Slowest relaxation of a stirred mixture of 3 species

N particles react by
2A ⇌ A + C, k = 1 forward, 1 back
A + B ⇌ 2B, k = 1 forward, 1 back
A + B ⇌ B + C, k = 1 forward, 1 back
A + B ⇌ 2C, k = 1 forward, 1 back
2B ⇌ B + C, k = 1 forward, 1 back
B + C ⇌ 2C, k = 1 forward, 1 back
at rates k·nn′/N, or k·n(n − 1)/N for like reactants. Bound the master equation's least nonzero decay rate Δ, over all compositions, as N → ∞.

All bounds are rounded outwards (lower ones down, upper ones up). The percentage width comes from the printed bounds.

Write dp/dt = −Hp/N. Detailed balance holds at A:B:C = 1:1:1, so H is similar to a sum of positive terms hᵢⱼ, one for each pair of particles. Two particles: H = [[2,−1], [−2,1]] on AA,AC; H = [[3,−2,−1,−2], [−1,4,−1,0], [−1,−2,3,−2], [−1,0,−1,4]] on AB,BB,BC,CC. So a pair term has norm 6.

Upper bounds. The fractions obey a′ = −a² − 3ab + ac + b² + bc + c², b′ = −2b² + 2c², c′ = a² + 3ab − ac + b² − bc − 3c². Near an equilibrium, linear observables are eigenfunctions up to an error of order 1/√N, so each nonzero eigenvalue x of the linearized dynamics is at least Δ. Its matrix is minus the Jacobian. For example, by composition A:B:C,
1:1:1 has [[4,0,−4], [0,4,−4], [−4,−4,8]]/3, x(3x − 4)(x − 4) = 0, so Δ ≤ 4/3.

Lower bounds. H² sums products of pair terms that coincide (≥ 0), share one particle (T) or are disjoint (R ≥ 0). If T + tR ≥ κH for n particles and some fixed t, averaging over the n-subsets of N particles gives T + tR(n − 3)/(N − 3) ≥ κH(N − 2)/(n − 2). For large N the left side is at most H², so Δ ≥ κ/(n − 2). For n = 3, κ is the least generalized eigenvalue away from the zero mode. On the class of connected states on which H acts:
AAA,AAB,AAC,ABB,ABC,ACC,BBB,BBC,BCC,CCC: H = [[6,0,−2,0,0,0,0,0,0,0], [0,8,0,−2,−2,−2,0,0,0,0], [−6,0,4,0,0,−2,0,0,0,0], [0,−2,0,10,−1,0,−6,−2,−2,0], [0,−4,0,−2,7,−2,0,−2,−2,−6], [0,−2,−2,0,−1,6,0,0,0,0], [0,0,0,−2,0,0,12,−2,0,0], [0,0,0,−2,−1,0,−6,10,−4,0], [0,0,0,−2,−1,0,0,−4,10,−6], [0,0,0,0,−1,0,0,0,−2,12]], T = [[30,0,−14,0,0,4,0,0,0,0], [0,46,4,−20,−21,−12,12,8,8,12], [−42,4,20,0,2,−14,0,0,0,0], [0,−20,0,78,−3,2,−84,−14,−18,18], [0,−42,4,−6,40,−6,24,−10,−6,−66], [12,−12,−14,2,−3,20,0,2,2,6], [0,4,0,−28,4,0,108,−28,8,0], [0,8,0,−14,−5,2,−84,86,−50,18], [0,8,0,−18,−3,2,24,−50,86,−90], [0,4,0,6,−11,2,0,6,−30,102]], κ = −2.728
That proves nothing.

Lower bounds on Δ as n grows. Knabe's version uses only the n-particle gap ε and the pair term's norm, and the other columns are κ/(n − 2):
n | largest matrix | gap ε of H ≥ | Knabe (ε − 6)/(n − 2) | t = 0 | t = 1 | t = 100 | seconds
3 | 10 | 1.036 | none | fails (≈ −2.7) | fails (≈ −2.7) | fails (≈ −2.7) | 0.01
4 | 15 | 2.09 | none | fails (≈ −1.4) | fails (≈ −0.81) | 0.877 | 0.02
5 | 21 | 3.251 | none | fails (≈ −0.71) | fails (≈ −0.15) | 1.291 | 0.02
7 | 36 | 5.785 | none | fails (≈ −0.18) | 0.406 | 1.315 | 0.03
10 | 66 | 9.803 | 0.475 | 0.131 | 0.743 | 1.3239 | 0.04
15 | 136 | 16.56 | 0.812 | 0.339 | 0.969 | 1.3280 | 0.1
25 | 351 | 29.98 | 1.04 | 0.489 | 1.12 | 1.3305 | 0.7

So 1.3305 ≤ Δ ≤ 4/3, a width of 0.21% of the upper bound. A worst state (uncertified) at n = 25, t = 100 has mean composition 34:34:32%, against 33:33:33% (100% in all before rounding) for the best equilibrium above.